Raising a lower bound with T1 and T2 operators, a few at a time: 7 electrons in 5 orbitals of the radical CNCCO[O]

The radical C₃H₈NO₂ (SMILES CNCCO[O], with its heavy atoms numbered from the left). Bond lengths in Å: O5–O6 1.32. We keep 7 electrons in 5 localized ROHF/6-31G orbitals of the doublet, and freeze the other 42. Filled in the mean field: 1 = s(O6), 2 = σ(O5–O6), 3 = p(O6). Half filled: 4 = p′(O6). Empty: 5 = σ*(O5–O6).

Let a_p and b_p remove an up and a down electron from orbital p, and E_pq = a_p†a_q + b_p†b_q. Then H = Σ h_pq E_pq + ½ Σ (pq|rs) (E_pq E_rs − δ_qr E_ps) is defined by these rounded integrals, with h_pq = h_qp and (pq|rs) = (qp|rs) = (rs|pq). Any others are set to zero. That can drop small repulsion integrals, apart from their mean field, which we add to h. With that and the rounding, this H is only a model of the active space. Energies are in millihartree.
h11 = −5045, h22 = −4620, h33 = −4577, h44 = −4416, h55 = −3722, h12 = −403, h13 = 1, h15 = 82, h23 = 11, h25 = 778, h35 = −17, h45 = 7
(11|11) = 843, (11|22) = 550, (11|33) = 764, (11|44) = 729, (11|55) = 590, (22|22) = 790, (22|33) = 590, (22|44) = 593, (22|55) = 741, (33|33) = 805, (33|44) = 693, (33|55) = 605, (44|44) = 739, (44|55) = 612, (55|55) = 745
(12|12) = 40, (13|13) = 145, (14|14) = 134, (15|15) = 70, (23|23) = 33, (24|24) = 26, (25|25) = 227, (34|34) = 37, (35|35) = 30, (45|45) = 32
(11|12) = −14, (11|13) = 3, (11|15) = 57, (11|25) = −187, (11|35) = 2, (11|45) = −2, (22|12) = 52, (22|15) = −84, (22|23) = −3, (22|25) = 10, (22|35) = 2, (33|12) = 35, (33|13) = −5, (33|15) = −11, (33|23) = −4, (33|25) = −179, (33|35) = 5, (33|45) = −2, (44|12) = 30, (44|15) = −15, (44|23) = −2, (44|25) = −143, (44|35) = 3, (44|45) = −2, (55|12) = 32, (55|15) = −61, (55|23) = −4, (55|25) = −2, (55|35) = 3
(12|15) = −47, (12|25) = −28, (13|23) = 35, (13|35) = −26, (14|24) = 27, (14|34) = −2, (14|45) = −25, (15|25) = −17, (23|35) = −29, (24|45) = −23, (25|35) = −3

E₀ is the lowest energy of this finite-basis H for 7 electrons with total spin 1/2. ⟨H⟩ is linear in the moments γ_pq = ⟨E_pq⟩ and Γ(pq|rs) = ⟨E_pq E_rs⟩ − δ_qr γ_ps, the spin-free one- and two-electron reduced density matrices (RDMs). As H is real, we can take the state to be real, with γ_pq = γ_qp and Γ(pq|rs) = Γ(rs|pq) = Γ(qp|sr). Minimizing ⟨H⟩ over all values of the moments that meet a chosen set of necessary conditions is a semidefinite program, and gives a lower bound (the variational 2-RDM method, or bootstrap).

Our operators are the excitations E_pq, the triplet excitations M_pq = √6 b_p†a_q, the singlet pairs S_pq = b_q a_p + b_p a_q, the triplet pairs T_pq = √6 a_q a_p, the hole pairs S† and T†, and c_p = √2 a_p and c†. The square roots only clear fractions. Averaging a state over all directions of its spin leaves γ and Γ unchanged, so we always do so, for trial states too. Then γ and Γ determine the averages of our operators' products, through ⟨a_p†a_q⟩ = γ_pq/2, ⟨a_p†b_r†b_s a_q⟩ = [2Γ(pq|rs) + Γ(ps|rq)]/6 and ⟨a_p†a_r†a_s a_q⟩ = [Γ(pq|rs) − Γ(ps|rq)]/6, and the same with a and b exchanged.

The N-representability conditions that we impose are:
- Sum rules, two for the number of electrons and one for the total spin: Σ γ_pp = 7, Σ_r Γ(pq|rr) = 6γ_pq and Σ Γ(pq|qp) = −12.
- The square O†O has ⟨O†O⟩ ≥ 0 for every real combination O of the operators in a chosen basis, so that their moment matrix ⟨A†B⟩ is positive semidefinite. It has a block for each type of operator, and the constant 1 counts as type E. Complete blocks give the P (S, T), Q (S†, T†) and G (E, M) conditions.

For a cubic operator O, the three-body terms cancel in the anticommutator {O†, O} = O†O + OO†, which we take as its square. So ⟨{O†, O}⟩ ≥ 0 is one more condition on the same moments (Erdahl). Cubic operators in the basis get blocks of their own, with entries ⟨{A†, B}⟩. The blocks Ec and Ma hold the products E_pq c_r (spin 1/2) and M_pq a_r (spin 3/2), and if complete they give the T2 condition. Sc and Ta hold S_pq c_r (spin 1/2) and T_pq a_r (spin 3/2), and give T1. Not all are independent, as S_pq c_r + S_qr c_p + S_rp c_q = 0. As in the T2′ condition, block Ec can also take linear operators L′ and L″, through ⟨(O + L′)†(O + L′) + (O + L″)(O + L″)†⟩ ≥ 0.

This H is small enough to diagonalize, so we do that first. To make a trial state, we take the main kets of the exact lowest state, and optimize and round their amplitudes. This trial state, which we don't normalize, gives an upper bound. In its kets, pq creates the singlet pair a_p†b_q† + a_q†b_p†, pp creates a_p†b_p†, and a lone p creates a_p†.
ψ = 500|11 22 33 4⟩ − 61|11 33 55 4⟩ − 16|22 33 55 4⟩ − 15|12 33 55 4⟩ − 13|11 33 45 2⟩ − 10|11 22 55 4⟩ + 7|14 22 33 5⟩ − 6|11 25 33 4⟩
Its energy is U ≈ −19482.070, and its correlation energy, counted from its first ket, is 33. The orbitals hold 2.00, 1.97, 2.00, 1.00 and 0.04 electrons, each rounded separately. By the gap we mean U minus the lower bound, and by a gain or loss a rise or fall of the lower bound. We also use E₀ to judge our progress and decide when to stop.

We start with every linear and quadratic operator in the basis. The bound is then −19483.505.

At each step we look for single operators or small groups that would rule out the current minimizer, and shortlist them, mainly by cheap estimates that use ψ. We try each candidate by solving again, and keep the one that raises the bound most per operator. Those that we show or work through are picked afterwards: the winner, and a sample that favours large gains and violations. Choices are made before rounding, and ties or very near ties are broken arbitrarily. Gains, losses and computed bounds follow from the rounded gaps, so a very small gain or loss shows as zero. Moments, matrix entries, weights and other diagnostics are each rounded from unrounded values, so they can disagree in the last digits, or show as zero when small. Numbers are computed in floating point unless they are called proved. Proved bounds are rounded outwards, and the windows between them come from the printed numbers, as do percentages. By the minimizer we mean the optimal moments, taken near their analytic centre if they aren't unique.

If a square averages to −v at the minimizer, forcing it up to zero should raise the bound by about kv²/2, where k is its stiffness. A new operator often gains more than that, since it allows other squares too. One extra solve gives the stiffness of every square: 1/k = gᵀ(∇²Φ)⁻¹g, where g is the gradient of that average with respect to the independent moments, and Φ = −μ Σ log det is the interior-point solver's barrier, summed over the blocks and scalar inequalities, at the central path's point with μ = gap/200.

Step 1. The gap is 1.435. We try 22 candidates, and show 9.
(a) The minimizer has Γ(45|54) = −0.033 (−0.017 in ψ; coefficient 32 in ⟨H⟩). For A = E45c2,
⟨{A†, A}⟩ = 2γ44 − Γ(22|44) + Γ(22|55) + 2Γ(45|54) = −0.020
So O = A has ⟨{O†, O}⟩ = −0.020, against 0.0081 in ψ.
Adding E45c2 would give the enlarged matrix the lowest eigenvalue −0.020, whose eigenvector's square has stiffness 1800, which suggests a gain of 0.36. It gains 0.116.
(b) The minimizer has Γ(55|55) = 0.0375 (0.0355 in ψ) and Γ(24|45) = 0.057 (0.042 in ψ; coefficient −46 in ⟨H⟩). For A = M52a5, B = M51a5 and C = M44a5,
⟨{A†, A}⟩ = 3γ55 − Γ(22|55) − 2Γ(25|52) − 3Γ(55|55) = 0.000
⟨{A†, B}⟩ = −Γ(12|55) − 2Γ(15|52) = 0.0001, ⟨{B†, B}⟩ = 3γ55 − Γ(11|55) − 2Γ(15|51) − 3Γ(55|55) = 0.000
⟨{A†, C}⟩ = −2Γ(24|45) − Γ(25|44) = −0.11, ⟨{B†, C}⟩ = −2Γ(14|45) − Γ(15|44) = −0.07, ⟨{C†, C}⟩ = 3γ44 − 3Γ(44|44) − Γ(44|55) − 2Γ(45|54) = 3.01
So O = A + 0.7B + 0.05C has ⟨{O†, O}⟩ = −0.0082, against 0.0042 in ψ.
Adding M44a5, M51a5 and M52a5 would give eigenvalue −0.0056 and stiffness 25000, so we expect 0.39. They gain 0.315, though none of them helps alone.
(c) The minimizer has Γ(45|54) = −0.033 (−0.017 in ψ; coefficient 32 in ⟨H⟩). For A = S45c2,
⟨{A†, A}⟩ = 4 − 2γ22 − 2γ44 − 2γ55 + Γ(22|44) + Γ(22|55) + 2Γ(44|55) + 2Γ(45|54) = −0.018
So O = A has ⟨{O†, O}⟩ = −0.018, against 0.0081 in ψ.
Adding S45c2 would give eigenvalue −0.018 and stiffness 1700, so we expect 0.28. It gains 0.099.
Gains from other candidates: E24c5, E54c5 and E55c4 → 0.181; M22a4 → 0.071; M44a5 and M51a5 → 0.040; M44a5 and M52a5 → 0.154; S11c5, S22c5 and S33c5 → 0.071; S25c4, S45c1 and S45c2 → 0.119.
We keep E45c2, which takes two electrons from σ(O5–O6) and σ*(O5–O6) and puts one into p′(O6).

The dual solution is a certificate: it writes ⟨H⟩ as the bound plus nonnegative terms, such as weighted squares. A term's slack is its value in ψ, so the slacks add up to the gap and show where the bound, or ψ, falls short. In a tight certificate, an operator's square can therefore have a large weight only if the operator nearly annihilates ψ. A certificate's split into squares isn't unique, so squares that we quote in different places can come from different splits.

Step 2. The gap is 1.319. We try 24 candidates, and show 8.
Terms with most slack, taking at most one from each block: the square of M25 + 0.44 M15 − 0.28 M55 + 0.18 M12 + … with weight 216 has 0.27; the square of T15† + 0.72 T25† + 0.08 T12† + … with weight 62 has 0.19; the square of S14† + 0.29 S24† − 0.06 S45† − 0.04 S34† + … with weight 169 has 0.13.
(a) The minimizer has Γ(55|55) = 0.0374 (0.0355 in ψ) and Γ(24|45) = 0.059 (0.042 in ψ; coefficient −46 in ⟨H⟩). For A = M52a5, B = M51a5 and C = M44a5,
⟨{A†, A}⟩ = 3γ55 − Γ(22|55) − 2Γ(25|52) − 3Γ(55|55) = 0.000
⟨{A†, B}⟩ = −Γ(12|55) − 2Γ(15|52) = 0.0000, ⟨{B†, B}⟩ = 3γ55 − Γ(11|55) − 2Γ(15|51) − 3Γ(55|55) = 0.000
⟨{A†, C}⟩ = −2Γ(24|45) − Γ(25|44) = −0.12, ⟨{B†, C}⟩ = −2Γ(14|45) − Γ(15|44) = −0.07, ⟨{C†, C}⟩ = 3γ44 − 3Γ(44|44) − Γ(44|55) − 2Γ(45|54) = 2.99
So O = A + 0.6B + 0.05C has ⟨{O†, O}⟩ = −0.0087, against 0.0039 in ψ.
Adding M44a5, M51a5 and M52a5 would give eigenvalue −0.0060 and stiffness 24000, so we expect 0.43. They gain 0.318, and separately they gain 0.000, 0.001 and 0.000.
(b) The minimizer has Γ(45|54) = −0.023 (−0.017 in ψ; coefficient 32 in ⟨H⟩). For A = E45c2 and B = E45c5,
⟨{A†, A}⟩ = 2γ44 − Γ(22|44) + Γ(22|55) + 2Γ(45|54) = 0
⟨{A†, B}⟩ = −Γ(24|45) − Γ(25|44) + Γ(25|55) = −0.060, ⟨{B†, B}⟩ = γ44 − Γ(44|55) + Γ(55|55) = 1.00
So O = A + 0.06B has ⟨{O†, O}⟩ = −0.0036, against 0.0064 in ψ.
Adding E45c5 would give eigenvalue −0.0036 and stiffness 7500, so we expect 0.049. It gains 0.028.
(c) The minimizer has Γ(45|54) = −0.023 (−0.017 in ψ; coefficient 32 in ⟨H⟩). For A = E45c2 and B = E42c2,
⟨{A†, A}⟩ = 2γ44 − Γ(22|44) + Γ(22|55) + 2Γ(45|54) = 0
⟨{A†, B}⟩ = Γ(22|25) + Γ(24|45) = 0.060, ⟨{B†, B}⟩ = γ44 + Γ(22|22) − Γ(22|44) = 1.00
So O = A − 0.06B has ⟨{O†, O}⟩ = −0.0036, against 0.0065 in ψ.
Adding E42c2 would give eigenvalue −0.0036 and stiffness 7400, so we expect 0.048. It gains 0.028.
Gains from other candidates: E24c5, E54c5 and E55c4 → 0.065; E41c2, E42c2 and E45c1 → 0.066; E41c5 → 0.009; E42c1 → 0.004; M44a5 and M52a5 → 0.171.
We keep M44a5, M51a5 and M52a5.

Step 3. The gap is 1.001. We try 51 candidates, and show 10.
Slack in each block or other part of the certificate, leaving out any that rounds to zero: E 0.08, M 0.22, S 0.08, S† 0.14, T† 0.18, Ec 0.06, Ma 0.24.
The minimizer has Γ(11|12) = 0.00689 (0.00666 in ψ; coefficient −28 in ⟨H⟩). For A = M11a4, B = M12a4, C = M21a4 and D = M14a5,
⟨{A†, A}⟩ = 3γ11 − 3Γ(11|11) − Γ(11|44) − 2Γ(14|41) = 0.0035
⟨{A†, B}⟩ = −3Γ(11|12) + Γ(12|44) − Γ(14|42) = −0.0084, ⟨{B†, B}⟩ = 3γ11 − 2Γ(11|22) − 2Γ(11|44) − Γ(12|21) − Γ(14|41) + Γ(22|44) − Γ(24|42) = 0.044
⟨{A†, C}⟩ = 3γ12 − 3Γ(11|12) − 2Γ(12|44) − Γ(14|42) = −0.0104, ⟨{B†, C}⟩ = −3Γ(12|12) = −0.024, ⟨{C†, C}⟩ = 3γ22 − 2Γ(11|22) + Γ(11|44) − Γ(12|21) − Γ(14|41) − 2Γ(22|44) − Γ(24|42) = 0.047
⟨{A†, D}⟩ = 3Γ(11|15) + Γ(14|45) − Γ(15|44) = 0.02, ⟨{B†, D}⟩ = 2Γ(11|25) + Γ(12|51) + Γ(24|45) − Γ(25|44) = 0.06, ⟨{C†, D}⟩ = 3Γ(12|15) = 0.00, ⟨{D†, D}⟩ = 3γ11 − 2Γ(11|44) − 2Γ(11|55) − Γ(14|41) − Γ(15|51) + Γ(44|55) − Γ(45|54) = 2.95
So O = A + 0.4B + 0.4C − 0.01D has ⟨{O†, O}⟩ = −0.0052, against 0.00035 in ψ.
Adding M11a4, M12a4, M14a5 and M21a4 would give eigenvalue −0.0044 and stiffness 8200, so we expect 0.079. They gain 0.149.
Other candidates:
add | lowest eigenvector of the enlarged matrix | eigenvalue −v | eigenvector's square in ψ | k | kv²/2 | gain
E12c1 | E45c2 + 0.009 E12c1 | −0.00015 | 0.0082 | 12000 | <0.001 | 0.001
E33c2 | E45c2 − 0.004 E33c2 | −0.00015 | 0.0082 | 12000 | <0.001 | 0.001
E41c2 | E45c2 − 0.03 E41c2 | −0.0016 | 0.0082 | 9700 | 0.012 | 0.012
E42c2 | E45c2 − 0.06 E42c2 | −0.0033 | 0.0064 | 9700 | 0.053 | 0.026
E42c2, E45c1 | E45c2 − 0.2 E45c1 − 0.06 E42c2 | −0.0053 | 0.0038 | 9700 | 0.14 | 0.043
E45c5 | E45c2 + 0.06 E45c5 | −0.0032 | 0.0063 | 9900 | 0.051 | 0.025
M12a5 | 0.8 M52a5 + 0.5 M51a5 + 0.3 M12a5 + 0.04 M44a5 | −0.00061 | 0.0027 | 100000 | 0.019 | 0.034
M51a2 | 0.9 M52a5 + 0.5 M51a5 + 0.04 M44a5 − 0.006 M51a2 | −0.00021 | 0.0027 | 360000 | 0.008 | 0.012
S11c2, S22c1, S33c2, S55c1, S55c2 | S55c2 + 0.3 S55c1 + 0.07 S22c1 + 0.04 S11c2 + … | −0.0058 | 0.00065 | 23000 | 0.39 | 0.249
We keep S11c2, S22c1, S33c2, S55c1 and S55c2. The new certificate has S33c2 in the square of S55c2 + 0.31 S55c1 + 0.07 S22c1 + 0.023 S33c2 + …, with weight 68, and its cross terms with S33c2 supply 13 of the coefficient 30 of Γ(35|35) in ⟨H⟩.

Step 4. The gap is 0.752. We try 52 candidates, and show 9.
Terms with most slack: the square of M52a5 + 0.7 M51a5 + 0.05 M44a5 with weight 60 has 0.24; the square of M25 + 0.6 M15 + 0.29 M12 − 0.14 M55 + … with weight 184 has 0.11.
(a) The minimizer has Γ(45|54) = −0.023 (−0.017 in ψ; coefficient 32 in ⟨H⟩). For A = E45c2 and B = E45c5,
⟨{A†, A}⟩ = 2γ44 − Γ(22|44) + Γ(22|55) + 2Γ(45|54) = 0
⟨{A†, B}⟩ = −Γ(24|45) − Γ(25|44) + Γ(25|55) = −0.055, ⟨{B†, B}⟩ = γ44 − Γ(44|55) + Γ(55|55) = 1.00
So O = A + 0.06B has ⟨{O†, O}⟩ = −0.0030, against 0.0064 in ψ.
Adding E45c5 would give eigenvalue −0.0030 and stiffness 11000, so we expect 0.050. It gains 0.024.
(b) The minimizer has Γ(45|54) = −0.023 (−0.017 in ψ; coefficient 32 in ⟨H⟩). For A = E45c2, B = E45c1 and C = E42c2,
⟨{A†, A}⟩ = 2γ44 − Γ(22|44) + Γ(22|55) + 2Γ(45|54) = 0
⟨{A†, B}⟩ = −Γ(12|44) + Γ(12|55) = 0.009, ⟨{B†, B}⟩ = 2γ44 − Γ(11|44) + Γ(11|55) + 2Γ(45|54) = 0.026
⟨{A†, C}⟩ = Γ(22|25) + Γ(24|45) = 0.055, ⟨{B†, C}⟩ = Γ(12|52) = 0.00, ⟨{C†, C}⟩ = γ44 + Γ(22|22) − Γ(22|44) = 1.00
So O = A − 0.3B − 0.06C has ⟨{O†, O}⟩ = −0.0061, against 0.0042 in ψ.
Adding E42c2 and E45c1 would give eigenvalue −0.0055 and stiffness 11000, so we expect 0.17. They gain 0.044, and separately they gain 0.024 and 0.022.
(c) The minimizer has Γ(45|54) = −0.023 (−0.017 in ψ; coefficient 32 in ⟨H⟩). For A = E45c2 and B = E41c2,
⟨{A†, A}⟩ = 2γ44 − Γ(22|44) + Γ(22|55) + 2Γ(45|54) = 0
⟨{A†, B}⟩ = 2Γ(14|45) + Γ(15|22) = 0.044, ⟨{B†, B}⟩ = 2γ44 + Γ(11|22) + 2Γ(14|41) − Γ(22|44) = 1.97
So O = A − 0.02B has ⟨{O†, O}⟩ = −0.0010, against 0.0078 in ψ.
Adding E41c2 would give eigenvalue −0.0010 and stiffness 12000, so we expect 0.006. It gains 0.008.
Gains from other candidates: E12c1 → 0.002; E22c2 → 0.002; E42c2 → 0.024; M12a5 → 0.047; M52a4 → 0.008; S33c1 → 0.053.
We keep S33c1, which takes three electrons from s(O6) and p(O6). The new certificate has S33c1 in the square of S55c1 + 0.98 S55c2 + 0.15 S22c1 + 0.022 S33c1 + …, with weight 37, and its cross terms with S33c1 supply 6.5 of the coefficient 30 of Γ(35|35) in ⟨H⟩.

Step 5. The gap is 0.699. We try 52 candidates, and show 10.
Slack by part: E 0.03, M 0.19, S 0.02, S† 0.11, T† 0.05, Ec 0.06, Ma 0.22, Sc 0.02.
(a) The minimizer has Γ(45|54) = −0.023 (−0.017 in ψ; coefficient 32 in ⟨H⟩). For A = E45c2 and B = E42c2,
⟨{A†, A}⟩ = 2γ44 − Γ(22|44) + Γ(22|55) + 2Γ(45|54) = 0
⟨{A†, B}⟩ = Γ(22|25) + Γ(24|45) = 0.057, ⟨{B†, B}⟩ = γ44 + Γ(22|22) − Γ(22|44) = 1.00
So O = A − 0.06B has ⟨{O†, O}⟩ = −0.0032, against 0.0065 in ψ.
Adding E42c2 would give eigenvalue −0.0032 and stiffness 10000, so we expect 0.051. It gains 0.025.
(b) The minimizer has Γ(55|55) = 0.0366 (0.0355 in ψ) and Γ(15|22) = −0.0241 (−0.0265 in ψ; coefficient −168 in ⟨H⟩). For A = M52a5, B = M51a5, C = M12a5 and D = M44a5,
⟨{A†, A}⟩ = 3γ55 − Γ(22|55) − 2Γ(25|52) − 3Γ(55|55) = 0.00461
⟨{A†, B}⟩ = −Γ(12|55) − 2Γ(15|52) = 0.00070, ⟨{B†, B}⟩ = 3γ55 − Γ(11|55) − 2Γ(15|51) − 3Γ(55|55) = 0.0030
⟨{A†, C}⟩ = 3γ15 − Γ(12|25) − 2Γ(15|22) − 3Γ(15|55) = −0.00242, ⟨{B†, C}⟩ = −3Γ(12|15) = −0.0004, ⟨{C†, C}⟩ = 3γ11 − 2Γ(11|22) − 2Γ(11|55) − Γ(12|21) − Γ(15|51) + Γ(22|55) − Γ(25|52) = 0.0101
⟨{A†, D}⟩ = −2Γ(24|45) − Γ(25|44) = −0.1108, ⟨{B†, D}⟩ = −2Γ(14|45) − Γ(15|44) = −0.048, ⟨{C†, D}⟩ = −Γ(12|44) − 2Γ(14|42) = −0.002, ⟨{D†, D}⟩ = 3γ44 − 3Γ(44|44) − Γ(44|55) − 2Γ(45|54) = 3.00
So O = A + 0.4B + 0.3C + 0.04D has ⟨{O†, O}⟩ = −0.00064, against 0.0029 in ψ.
Adding M12a5 would give eigenvalue −0.00057 and stiffness 160000, so we expect 0.026. It gains 0.036.
Gains from other candidates: E42c2 and E45c1 → 0.048; E45c5 → 0.025; M11a2 → 0.007; S13c2 → 0.003; S15c2 → 0.022; S25c1 → 0.025; S44c2 → 0.016; S55c3 → 0.001.
We keep M12a5, which takes two electrons from σ(O5–O6) and σ*(O5–O6) and puts one into s(O6). Since M12a5 puts an electron into the nearly full s(O6), and its adjoint puts an electron into the nearly full σ(O5–O6), both nearly annihilate ψ, and its square averages to only 0.0086 there. The new certificate has M12a5 in the square of M52a5 + 0.45 M51a5 + 0.19 M12a5 + 0.04 M44a5, with weight 74, and its cross terms with M12a5 supply −56 of the coefficient −168 of Γ(15|22) in ⟨H⟩.

Step 6. The gap is 0.663. We try 52 candidates, and show 5.
Gains from some candidates: E42c2 → 0.021; E42c2, E45c1 and E45c5 → 0.053; E45c5 → 0.022; M11a4 and M22a4 → 0.024; S25c1 → 0.019.
A larger group can help where its members can't. So when progress is slow, we may also add many of a block's operators at once, and repeatedly drop those that the certificate needs least. Of the groups along the way that are small enough for one step (never over 14) and keep over 15% of the gain that the pruning starts with, we take the one that gains most per operator. Blocks that are hardly violated or lack fewer than four operators are left out. A dash means that the operators added gain too little to be worth pruning, or that pruning left no such group. In block Ec the pruning starts from only 64 of the missing operators.
block | lowest eigenvalue if complete | missing operators | gain from all | group left by pruning | its gain | per operator
Ec | −0.011 | 134 | 0.635 | E24c5, E54c5, E55c4 | 0.061 | 0.020
Ma | −0.0048 | 46 | 0.147 | M11a4, M11a5, M21a5, M22a4, M22a5, M41a4, M42a4, M51a2 | 0.110 | 0.014
Sc | −0.015 | 44 | 0.190 | S11c5, S22c4, S22c5, S33c5, S44c2, S45c1, S45c2 | 0.102 | 0.015
We keep E45c5, which takes two electrons from σ*(O5–O6) and puts one into p′(O6).

Step 7. The gap is 0.641. We try 60 candidates, and show 8.
add | eigenvector | −v | in ψ | k | kv²/2 | gain
E11c2 | E45c2 + 0.05 E45c5 − 0.005 E11c2 | −0.00022 | 0.0065 | 13000 | <0.001 | 0.001
E41c5 | E45c2 + 0.1 E41c5 + 0.05 E45c5 | −0.00067 | 0.0056 | 15000 | 0.003 | 0.005
E42c2 | E45c2 − 0.04 E42c2 + 0.04 E45c5 | −0.0017 | 0.0052 | 13000 | 0.019 | 0.013
E42c2, E45c1 | E45c2 − 0.2 E45c1 − 0.04 E42c2 + 0.04 E45c5 | −0.0039 | 0.0028 | 12000 | 0.091 | 0.031
M11a4, M12a4, M21a4 | 0.8 M11a4 + 0.3 M12a4 + 0.3 M21a4 + 0.3 M51a5 + … | −0.0020 | 0.00050 | 7200 | 0.014 | 0.023
M51a4 | 0.9 M52a5 + 0.5 M51a5 + 0.2 M12a5 − 0.005 M51a4 + … | −0.000073 | 0.0025 | 700000 | 0.002 | 0.004
S25c1 | 0.7 S55c1 + 0.5 S55c2 + 0.4 S25c1 + 0.1 S22c1 + … | −0.00049 | 0.00069 | 79000 | 0.009 | 0.017
S44c2 | S55c2 + 0.3 S44c2 + 0.03 S11c2 + 0.03 S22c1 + … | −0.00086 | 0.00010 | 19000 | 0.007 | 0.013
We keep S25c1, which takes three electrons from s(O6), σ(O5–O6) and σ*(O5–O6). Since S25c1 takes an electron from the nearly empty σ*(O5–O6), and its adjoint puts an electron into the nearly full s(O6), both nearly annihilate ψ, and its square averages to only 0.0037 there. The new certificate has S25c1 in the square of S55c1 + 0.95 S55c2 + 0.26 S25c1 + 0.06 S11c2 + …, with weight 39, and its cross terms with S25c1 supply 42 of the coefficient 164 of γ15 in ⟨H⟩.

Step 8. The gap is 0.624. We try 69 candidates, and show 7.
add | eigenvector | −v | in ψ | k | kv²/2 | gain
E45c1 | E45c2 − 0.3 E45c1 + 0.05 E45c5 | −0.0022 | 0.0039 | 14000 | 0.034 | 0.018
M11a5, M21a5, M41a4 | M11a5 + 0.2 M21a5 − 0.1 M12a5 − 0.05 M52a5 + … | −0.0012 | 0.00043 | 36000 | 0.026 | 0.028
M42a5 | 0.9 M52a5 + 0.4 M51a5 − 0.2 M42a5 + 0.1 M12a5 + … | −0.00035 | 0.0026 | 9600 | 0.001 | 0.003
S15c2, S25c4, S45c2 | 0.7 S55c2 + 0.6 S45c2 − 0.3 S25c4 − 0.3 S15c2 + … | −0.0029 | 0.0044 | 580 | 0.002 | 0.009
S44c1 | S55c1 + 0.2 S44c1 + 0.2 S25c1 + 0.1 S22c1 + … | −0.00067 | 0.00034 | 34000 | 0.008 | 0.013
S44c2 | S55c2 + 0.3 S44c2 + 0.07 S25c1 + 0.05 S55c1 + … | −0.00092 | 0.00012 | 17000 | 0.007 | 0.014
S45c1, S45c2 | 0.7 S45c2 + 0.6 S55c2 − 0.2 S55c1 − 0.2 S45c1 + … | −0.0029 | 0.0030 | 650 | 0.003 | 0.003
We keep E45c1, which takes two electrons from s(O6) and σ*(O5–O6) and puts one into p′(O6).

Step 9. The gap is 0.606. We try 69 candidates, and show 9.
(a) The minimizer has Γ(24|45) = 0.053 (0.042 in ψ; coefficient −46 in ⟨H⟩). For A = M11a5, B = M21a5 and C = M41a4,
⟨{A†, A}⟩ = 3γ11 − 3Γ(11|11) − Γ(11|55) − 2Γ(15|51) = 0.0055
⟨{A†, B}⟩ = 3γ12 − 3Γ(11|12) − 2Γ(12|55) − Γ(15|52) = −0.0209, ⟨{B†, B}⟩ = 3γ22 − 2Γ(11|22) + Γ(11|55) − Γ(12|21) − Γ(15|51) − 2Γ(22|55) − Γ(25|52) = 0.092
⟨{A†, C}⟩ = −2Γ(14|45) − Γ(15|44) = −0.050, ⟨{B†, C}⟩ = −2Γ(24|45) − Γ(25|44) = −0.106, ⟨{C†, C}⟩ = 3γ44 − Γ(11|44) − 2Γ(14|41) − 3Γ(44|44) = 2.99
So O = A + 0.3B + 0.03C has ⟨{O†, O}⟩ = −0.0010, against 0.0010 in ψ.
Adding M11a5, M21a5 and M41a4 would give eigenvalue −0.0012 and stiffness 33000, so we expect 0.024. They gain 0.022, and separately they gain 0.000, 0.000 and 0.000.
(b) The minimizer has Γ(45|54) = −0.0199 (−0.0174 in ψ; coefficient 32 in ⟨H⟩) and Γ(24|45) = 0.053 (0.042 in ψ; coefficient −46 in ⟨H⟩). For A = E45c2, B = E45c1, C = E42c2 and D = E45c5,
⟨{A†, A}⟩ = 2γ44 − Γ(22|44) + Γ(22|55) + 2Γ(45|54) = 0.0050
⟨{A†, B}⟩ = −Γ(12|44) + Γ(12|55) = 0.0093, ⟨{B†, B}⟩ = 2γ44 − Γ(11|44) + Γ(11|55) + 2Γ(45|54) = 0.032
⟨{A†, C}⟩ = Γ(22|25) + Γ(24|45) = 0.053, ⟨{B†, C}⟩ = Γ(12|52) = −0.001, ⟨{C†, C}⟩ = γ44 + Γ(22|22) − Γ(22|44) = 1.00
⟨{A†, D}⟩ = −Γ(24|45) − Γ(25|44) + Γ(25|55) = −0.053, ⟨{B†, D}⟩ = −Γ(14|45) − Γ(15|44) + Γ(15|55) = −0.020, ⟨{C†, D}⟩ = Γ(25|25) = −0.24, ⟨{D†, D}⟩ = γ44 − Γ(44|55) + Γ(55|55) = 1.00
So O = A − 0.3B − 0.04C + 0.04D has ⟨{O†, O}⟩ = −0.0018, against 0.0031 in ψ.
Adding E42c2 would give eigenvalue −0.0017 and stiffness 16000, so we expect 0.023. It gains 0.014.
Gains from other candidates: E41c2 → 0.013; E42c1 → 0.009; S44c1 → 0.012; S44c2 → 0.013; S45c1 → 0.001; S45c1 and S45c2 → 0.001; S45c2 → 0.001.
We keep E42c2, which takes two electrons from σ(O5–O6) and puts one into p′(O6). The new certificate has E42c2 in the square of E45c2 − 0.26 E45c1 − 0.04 E42c2 + 0.04 E45c5, with weight 8.2.

Step 10. The gap is 0.592. We try 60 candidates, and show 12.
(a) The minimizer has Γ(44|55) = 0.0387 (0.0369 in ψ) and Γ(14|42) = −0.0023 (−0.0035 in ψ; coefficient 54 in ⟨H⟩). For A = E42c5, B = E41c5 and C = E42c2,
⟨{A†, A}⟩ = 2γ44 + Γ(22|55) + 2Γ(24|42) − Γ(44|55) = 0.00713
⟨{A†, B}⟩ = Γ(12|55) + 2Γ(14|42) = 0.01303, ⟨{B†, B}⟩ = 2γ44 + Γ(11|55) + 2Γ(14|41) − Γ(44|55) = 0.0334
⟨{A†, C}⟩ = Γ(22|25) − Γ(24|45) − Γ(25|44) = −0.0519, ⟨{B†, C}⟩ = Γ(12|52) = −0.001, ⟨{C†, C}⟩ = γ44 + Γ(22|22) − Γ(22|44) = 1.00
So O = A − 0.4B + 0.05C has ⟨{O†, O}⟩ = −0.00060, against 0.0032 in ψ.
Adding E41c5 and E42c5 would give eigenvalue −0.0024 and stiffness 3000, so we expect 0.009. They gain 0.021, and separately they gain 0.001 and 0.006.
(b) The minimizer has Γ(45|54) = −0.0191 (−0.0174 in ψ; coefficient 32 in ⟨H⟩) and Γ(24|45) = 0.052 (0.042 in ψ; coefficient −46 in ⟨H⟩). For A = E45c2, B = E45c1, C = E42c2 and D = E41c2,
⟨{A†, A}⟩ = 2γ44 − Γ(22|44) + Γ(22|55) + 2Γ(45|54) = 0.00662
⟨{A†, B}⟩ = −Γ(12|44) + Γ(12|55) = 0.00929, ⟨{B†, B}⟩ = 2γ44 − Γ(11|44) + Γ(11|55) + 2Γ(45|54) = 0.0334
⟨{A†, C}⟩ = Γ(22|25) + Γ(24|45) = 0.0523, ⟨{B†, C}⟩ = Γ(12|52) = −0.0011, ⟨{C†, C}⟩ = γ44 + Γ(22|22) − Γ(22|44) = 1.00
⟨{A†, D}⟩ = 2Γ(14|45) + Γ(15|22) = 0.0410, ⟨{B†, D}⟩ = Γ(12|51) − Γ(24|45) = −0.052, ⟨{C†, D}⟩ = Γ(12|22) + Γ(14|42) = −0.001, ⟨{D†, D}⟩ = 2γ44 + Γ(11|22) + 2Γ(14|41) − Γ(22|44) = 1.96
So O = A − 0.3B − 0.05C − 0.03D has ⟨{O†, O}⟩ = −0.00035, against 0.0033 in ψ.
Adding E41c2 would give eigenvalue −0.0016 and stiffness 16000, so we expect 0.020. It gains 0.013.
Gains from other candidates: E11c2 → 0.002; E12c1 → 0.002; E42c5 → 0.006; M11a4, M12a4 and M21a4 → 0.020; M52a4 → 0.008; S15c2 → 0.004; S15c2, S45c1 and S45c2 → 0.006; S22c4, S45c1 and S45c2 → 0.002; S44c1 → 0.013; S44c2 → 0.013.
We keep E41c2, which takes two electrons from s(O6) and σ(O5–O6) and puts one into p′(O6). The new certificate has E41c2 in the square of E45c2 − 0.29 E45c1 − 0.04 E42c2 − 0.03 E41c2 + …, with weight 8.1.

Step 11. The gap is 0.579. We try 52 candidates, and show 6.
add | eigenvector | −v | in ψ | k | kv²/2 | gain
E12c1 | E45c2 − 0.3 E45c1 − 0.04 E42c2 + 0.01 E12c1 + … | −0.00021 | 0.0023 | 20000 | <0.001 | 0.002
E41c5, E42c5 | 0.8 E42c5 − 0.4 E45c2 − 0.3 E41c5 + 0.1 E45c1 + … | −0.0041 | 0.0030 | 2700 | 0.023 | 0.038
E42c5 | 0.7 E42c5 − 0.6 E45c2 + 0.3 E45c1 + 0.06 E42c2 + … | −0.0021 | 0.0039 | 4100 | 0.009 | 0.022
E44c2 | E45c2 − 0.3 E45c1 − 0.04 E42c2 − 0.011 E44c2 + … | −0.00024 | 0.0024 | 20000 | 0.001 | 0.002
M11a4, M12a4, M21a4 | 0.8 M11a4 + 0.3 M51a5 + 0.3 M12a4 + 0.3 M21a4 + … | −0.0024 | 0.00055 | 5600 | 0.016 | 0.021
S44c1 | 0.9 S55c1 + 0.2 S25c1 + 0.2 S44c1 + 0.1 S22c1 + … | −0.00059 | 0.00041 | 42000 | 0.007 | 0.012
We keep E42c5, which takes two electrons from σ(O5–O6) and σ*(O5–O6) and puts one into p′(O6).

Step 12. The gap is 0.557. We try 61 candidates, and show 7.
(a) The minimizer has Γ(14|42) = −0.0021 (−0.0035 in ψ; coefficient 54 in ⟨H⟩) and Γ(44|55) = 0.0388 (0.0369 in ψ). For A = E42c5, B = E41c5, C = E42c2 and D = E45c5,
⟨{A†, A}⟩ = 2γ44 + Γ(22|55) + 2Γ(24|42) − Γ(44|55) = 0.0074
⟨{A†, B}⟩ = Γ(12|55) + 2Γ(14|42) = 0.0137, ⟨{B†, B}⟩ = 2γ44 + Γ(11|55) + 2Γ(14|41) − Γ(44|55) = 0.0322
⟨{A†, C}⟩ = Γ(22|25) − Γ(24|45) − Γ(25|44) = −0.050, ⟨{B†, C}⟩ = Γ(12|52) = −0.001, ⟨{C†, C}⟩ = γ44 + Γ(22|22) − Γ(22|44) = 1.00
⟨{A†, D}⟩ = Γ(24|45) + Γ(25|55) = 0.050, ⟨{B†, D}⟩ = Γ(14|45) + Γ(15|55) = 0.029, ⟨{C†, D}⟩ = Γ(25|25) = −0.24, ⟨{D†, D}⟩ = γ44 − Γ(44|55) + Γ(55|55) = 1.00
So O = A − 0.4B + 0.04C − 0.03D has ⟨{O†, O}⟩ = −0.0016, against 0.0028 in ψ.
Adding E41c5 would give eigenvalue −0.0022 and stiffness 5300, so we expect 0.013. It gains 0.016.
(b) The minimizer has Γ(55|55) = 0.0364 (0.0355 in ψ) and Γ(44|55) = 0.0388 (0.0369 in ψ). For A = M54a5, B = M24a5 and C = M51a4,
⟨{A†, A}⟩ = 3γ55 − Γ(44|55) − 2Γ(45|54) − 3Γ(55|55) = 0.0003
⟨{A†, B}⟩ = 3γ25 − Γ(24|45) − 2Γ(25|44) − 3Γ(25|55) = −0.049, ⟨{B†, B}⟩ = 3γ22 − 2Γ(22|44) − 2Γ(22|55) − Γ(24|42) − Γ(25|52) + Γ(44|55) − Γ(45|54) = 2.99
⟨{A†, C}⟩ = Γ(14|45) − Γ(15|44) + 3Γ(15|55) = 0.039, ⟨{B†, C}⟩ = 3Γ(15|25) = 0.18, ⟨{C†, C}⟩ = 3γ55 + Γ(11|44) − 2Γ(11|55) − Γ(14|41) − Γ(15|51) − 2Γ(44|55) − Γ(45|54) = 2.95
So O = A + 0.02B − 0.01C has ⟨{O†, O}⟩ = −0.0010, against 0.0011 in ψ.
Adding M24a5, M51a4 and M54a5 would give eigenvalue −0.0021 and stiffness 4400, so we expect 0.010. They gain 0.015, and separately they gain 0.000, 0.004 and 0.000.
Gains from other candidates: M52a4 → 0.009; S12c5 → 0.006; S44c1 → 0.012; S44c2 → 0.013; S45c2 → 0.001.
We keep E41c5, which takes two electrons from s(O6) and σ*(O5–O6) and puts one into p′(O6).

In tables, O combines the new operators, and perhaps some already in the basis, so that its square has a negative average at the minimizer.

Steps 13 to 17, showing only what we keep:
step | gap | add | O | ⟨{O†, O}⟩ | in ψ | gain
13 | 0.541 | S44c2 | S55c2 + 0.3 S44c2 + 0.03 S11c2 + 0.03 S22c1 + 0.02 S33c2 | −0.00085 | 0.000066 | 0.012
14 | 0.529 | M52a4 | M52a5 + 0.4 M51a5 + 0.1 M12a5 + 0.04 M44a5 − 0.01 M52a4 | −0.00038 | 0.0031 | 0.009
15 | 0.520 | S23c1 | S55c1 + 0.3 S25c1 + 0.12 S22c1 + 0.029 S11c2 + 0.022 S33c1 − 0.008 S23c1 | −0.00021 | 0.00084 | 0.009
16 | 0.511 | S11c5 | S55c1 + 0.5 S25c1 + 0.122 S22c1 + 0.05 S11c5 + 0.03 S11c2 + 0.022 S33c1 | −0.000086 | 0.00086 | 0.009
17 | 0.502 | M14a5, M24a5, M51a4, M54a5 | M54a5 + 0.02 M24a5 + 0.01 M14a5 − 0.01 M51a4 | −0.0011 | 0.00055 | 0.034

Step 18. The gap is 0.468. We try 61 candidates, and show 5.
Gains from some candidates: E42c1 → 0.006; M11a4, M12a4 and M21a4 → 0.023; M42a5 → 0.003; S25c4 → 0.003; S45c2 → 0.003.
We again add many operators at once and prune them. In block Ec the pruning starts from only 64 of the missing operators.
block | lowest eigenvalue if complete | missing operators | gain from all | group left by pruning | its gain | per operator
Ec | −0.0088 | 128 | 0.440 | E14c5, E24c5, E52c4, E54c2, E54c5, E55c4 | 0.166 | 0.028
Ma | −0.0030 | 41 | 0.058 | M11a4, M12a4, M21a4 | 0.023 | 0.0077
Sc | −0.012 | 40 | 0.045 | S22c3, S22c4, S22c5, S24c1, S33c5, S45c1, S45c2, S55c4 | 0.016 | 0.0020
We keep E14c5, E24c5, E52c4, E54c2, E54c5 and E55c4.

At steps 7 and 14 we also tried adding many operators at once and pruning them, but got no better small group. With 32 operators added, the bound is −19482.372 and the gap is 0.302. We stop here to keep the program small.

To judge what completing one block would gain, we can add up kv²/2 over the negative eigenvectors that it would have at the last minimizer:
block | lowest eigenvalue | Σ kv²/2 | gain
Ec | −0.0074 | 0.17 | 0.274
Ma | −0.0022 | 0.083 | 0.055
Sc | −0.011 | 0.008 | 0.022
Ta | 0.0039 | 0 | 0.000
Completing every cubic block would leave a gap of 0.028.

To see which of the first 17 choices still matter, we take each out of the final basis in turn:
operators | gain when added | loss if removed now
E45c2 | 0.116 | 0.001
M44a5, M51a5, M52a5 | 0.318 | 0.014
S11c2, S22c1, S33c2, S55c1, S55c2 | 0.249 | 0.444
S33c1 | 0.053 | 0.116
M12a5 | 0.036 | 0.000
E45c5 | 0.022 | 0.005
S25c1 | 0.017 | 0.083
E45c1 | 0.018 | 0.000
E42c2 | 0.014 | 0.010
E41c2 | 0.013 | 0.003
E42c5 | 0.022 | 0.016
E41c5 | 0.016 | 0.014
S44c2 | 0.012 | 0.020
M52a4 | 0.009 | 0.024
S23c1 | 0.009 | 0.014
S11c5 | 0.009 | 0.009
M14a5, M24a5, M51a4, M54a5 | 0.034 | 0.167

The sum-of-squares certificate for the conditions that we chose, rounded to rational numbers and verified in exact arithmetic, proves E₀ ≥ −19482.372. These are some of its main squares:
weight | operator | slack
224 | M15 + 0.69 M25 + 0.22 M12 − 0.11 M11 + … | 0.033
90 | S11† + 0.4 S33† + 0.37 S44† + 0.23 S22† + … | 0.002
84 | M25 − 0.22 M55 + 0.18 M22 + 0.16 M11 + … | 0.034
66 | S22† + 0.43 S12† + 0.11 S55† + 0.08 S44† + … | 0.0003
76 | E54c5 + 0.5 E55c4 + 0.31 E42c5 − 0.11 E41c5 + … | 0.059
51 | S55c1 + 0.99 S55c2 + 0.37 S25c1 + 0.15 S22c1 + … | 0.047
To see why S22† and S55† go together, note that S22†|11 33 55 4⟩ = S55†|11 22 33 4⟩. These kets have amplitudes −61 and 500 in ψ, so they cancel in S22† + 0.12 S55†. Its square averages to 0.00002 in ψ, against 0.058 for S22† alone.
Note that S55c1|11 33 55 4⟩ = S22c1|11 22 33 4⟩. These kets have amplitudes −61 and 500 in ψ, so they cancel in S55c1 + 0.12 S22c1. Its square averages to 0.010 in ψ, against 0.13 for S55c1 alone.

With the trial state, we have proved −19482.372 ≤ E₀ ≤ −19482.069, a window of 0.303, or 0.92% of ψ's correlation energy. Our earlier diagonalization gave E₀ ≈ −19482.097, so the lower bound is off by 0.275 and the upper by 0.028.